Conserved strings in an Ising–XXZ model on a hexagon

Each site has a spin ½ with Pauli matrices X, Y, Z, and a string is a product of these. Find the lowest eigenvalue E₀, and the next, of
  (a) H = 4Z₁Z₂ + 4Z₁Z₆ + 4Z₂Z₃ + 4Z₃Z₄ + 4Z₄Z₅ + 4Z₅Z₆ + X₂X₃ + Y₂Y₃ + X₅X₆ + Y₅Y₆
  (b) H = −Z₁Z₂ − Z₁Z₆ − Z₂Z₃ − Z₃Z₄ − Z₄Z₅ − Z₅Z₆ + X₄X₅ + Y₄Y₅ + X₁X₂ + Y₁Y₂
  (c) H = 2Z₁Z₂ + Z₁Z₆ + 2Z₂Z₃ + Z₃Z₄ + Z₄Z₅ + Z₅Z₆ + X₅X₆ + Y₅Y₆ + X₂X₃ + Y₂Y₃

Lower bounds are rounded down. Percentages come from the rounded numbers as printed.

(a) A sum Σ aP of mutually anticommuting strings squares to Σ a², so it is at least −√(Σ a²). Splitting the terms into such groups,
  4Z₁Z₂ + X₂X₃ ≥ −√(16 + 1) = −√17
  Y₂Y₃ + 4Z₃Z₄ ≥ −√(1 + 16) = −√17
  4Z₄Z₅ + X₅X₆ ≥ −√(16 + 1) = −√17
  4Z₁Z₆ + Y₅Y₆ ≥ −√(16 + 1) = −√17
  4Z₂Z₃ + 4Z₅Z₆ ≥ −8 (term by term)
and E₀ ≥ −8 − 4√17 ≥ −24.4925.

The independent strings q₁ = Z₂Z₃, q₂ = Z₅Z₆ and q₃ = Z₁Z₂Z₃Z₄ commute with each other and with every term, so each can be set to ±1. Since Z₃Z₄ = q₃·Z₁Z₂, Z₄Z₅ = q₁q₂q₃·Z₁Z₆, Y₂Y₃ = −q₁·X₂X₃, Y₅Y₆ = −q₂·X₅X₆, Z₂Z₃ = q₁, Z₅Z₆ = q₂,
  H = 4q₁ + 4q₂ + (4 + 4q₃)Z₁Z₂ + (1 − q₁)X₂X₃ + (4 + 4q₁q₂q₃)Z₁Z₆ + (1 − q₂)X₅X₆.
Here Z₁Z₂ and X₂X₃ anticommute, and Z₁Z₆ and X₅X₆ anticommute, while the two groups commute. In a sector both groups and their product are traceless, so each gives a square root with either sign.

Each row is a sector. Its lowest level is the constant, if any, minus the length of each vector of coefficients.
q₁ q₂ q₃ | constant | coefficients of Z₁Z₂, X₂X₃ | coefficients of Z₁Z₆, X₅X₆ | lowest level
+ + + | 8 | (8, 0) | (8, 0) | −8
+ + − | 8 | (0, 0) | (0, 0) | 8
+ − + | 0 | (8, 0) | (0, 2) | −10
+ − − | 0 | (0, 0) | (8, 2) | −2√17 ≈ −8.246
− + + | 0 | (8, 2) | (0, 0) | −2√17 ≈ −8.246
− + − | 0 | (0, 2) | (8, 0) | −10
− − + | −8 | (8, 2) | (8, 2) | −8 − 4√17 ≈ −24.492
− − − | −8 | (0, 2) | (0, 2) | −12

Each choice of the q's and of the roots' signs holds two states. So E₀ = −8 − 4√17 ≈ −24.4924, with two states. The next level is −12, and the gap is −4 + 4√17 ≈ 12.4924. The first bound was already exact.

(b) Grouping the terms,
  X₁X₂ − Z₂Z₃ ≥ −√(1 + 1) = −√2
  Y₁Y₂ − Z₁Z₆ ≥ −√(1 + 1) = −√2
  −Z₃Z₄ + X₄X₅ ≥ −√(1 + 1) = −√2
  Y₄Y₅ − Z₅Z₆ ≥ −√(1 + 1) = −√2
  −Z₁Z₂ − Z₄Z₅ ≥ −2 (term by term)
and E₀ ≥ −2 − 4√2 ≥ −7.6569.

The independent strings q₁ = Z₁Z₂, q₂ = Z₄Z₅ and q₃ = Z₁Z₂Z₃Z₆ commute with each other and with every term, so each can be set to ±1. Since Z₂Z₃ = q₃·Z₁Z₆, Z₅Z₆ = q₁q₂q₃·Z₃Z₄, Y₄Y₅ = −q₂·X₄X₅, Y₁Y₂ = −q₁·X₁X₂, Z₁Z₂ = q₁, Z₄Z₅ = q₂,
  H = −q₁ − q₂ + (−1 − q₃)Z₁Z₆ + (1 − q₁)X₁X₂ + (−1 − q₁q₂q₃)Z₃Z₄ + (1 − q₂)X₄X₅.
Here Z₁Z₆ and X₁X₂ anticommute, and Z₃Z₄ and X₄X₅ anticommute, while the two groups commute. In a sector both groups and their product are traceless, so each gives a square root with either sign.

q₁ q₂ q₃ | constant | coefficients of Z₁Z₆, X₁X₂ | coefficients of Z₃Z₄, X₄X₅ | lowest level
+ + + | −2 | (−2, 0) | (−2, 0) | −6
+ + − | −2 | (0, 0) | (0, 0) | −2
+ − + | 0 | (−2, 0) | (0, 2) | −4
+ − − | 0 | (0, 0) | (−2, 2) | −2√2 ≈ −2.828
− + + | 0 | (−2, 2) | (0, 0) | −2√2 ≈ −2.828
− + − | 0 | (0, 2) | (−2, 0) | −4
− − + | 2 | (−2, 2) | (−2, 2) | 2 − 4√2 ≈ −3.657
− − − | 2 | (0, 2) | (0, 2) | −2

Each choice of the q's and of the roots' signs holds two states. So E₀ = −6, with two states. The next level is −4, and the gap is 2. The first bound was 28% too low.

(c) Grouping the terms,
  2Z₁Z₂ + X₂X₃ ≥ −√(4 + 1) = −√5
  Y₂Y₃ + Z₃Z₄ ≥ −√(1 + 1) = −√2
  Z₄Z₅ + X₅X₆ ≥ −√(1 + 1) = −√2
  Z₁Z₆ + Y₅Y₆ ≥ −√(1 + 1) = −√2
  2Z₂Z₃ + Z₅Z₆ ≥ −3 (term by term)
and E₀ ≥ −3 − 3√2 − √5 ≥ −9.4788.

The independent strings q₁ = Z₂Z₃, q₂ = Z₅Z₆ and q₃ = Z₁Z₂Z₃Z₄ commute with each other and with every term, so each can be set to ±1. Since Z₃Z₄ = q₃·Z₁Z₂, Z₄Z₅ = q₁q₂q₃·Z₁Z₆, Y₅Y₆ = −q₂·X₅X₆, Y₂Y₃ = −q₁·X₂X₃, Z₂Z₃ = q₁, Z₅Z₆ = q₂,
  H = 2q₁ + q₂ + (2 + q₃)Z₁Z₂ + (1 − q₁)X₂X₃ + (1 + q₁q₂q₃)Z₁Z₆ + (1 − q₂)X₅X₆.
Here Z₁Z₂ and X₂X₃ anticommute, and Z₁Z₆ and X₅X₆ anticommute, while the two groups commute. In a sector both groups and their product are traceless, so each gives a square root with either sign.

q₁ q₂ q₃ | constant | coefficients of Z₁Z₂, X₂X₃ | coefficients of Z₁Z₆, X₅X₆ | lowest level
+ + + | 3 | (3, 0) | (2, 0) | −2
+ + − | 3 | (1, 0) | (0, 0) | 2
+ − + | 1 | (3, 0) | (0, 2) | −4
+ − − | 1 | (1, 0) | (2, 2) | −2√2 ≈ −2.828
− + + | −1 | (3, 2) | (0, 0) | −1 − √13 ≈ −4.606
− + − | −1 | (1, 2) | (2, 0) | −3 − √5 ≈ −5.236
− − + | −3 | (3, 2) | (2, 2) | −3 − 2√2 − √13 ≈ −9.434
− − − | −3 | (1, 2) | (0, 2) | −5 − √5 ≈ −7.236

Each choice of the q's and of the roots' signs holds two states. So E₀ = −3 − 2√2 − √13 ≈ −9.4340, with two states. The next level is −5 − √5, and the gap is −2 + 2√2 − √5 + √13 ≈ 2.1979. The first bound was 0.47% too low.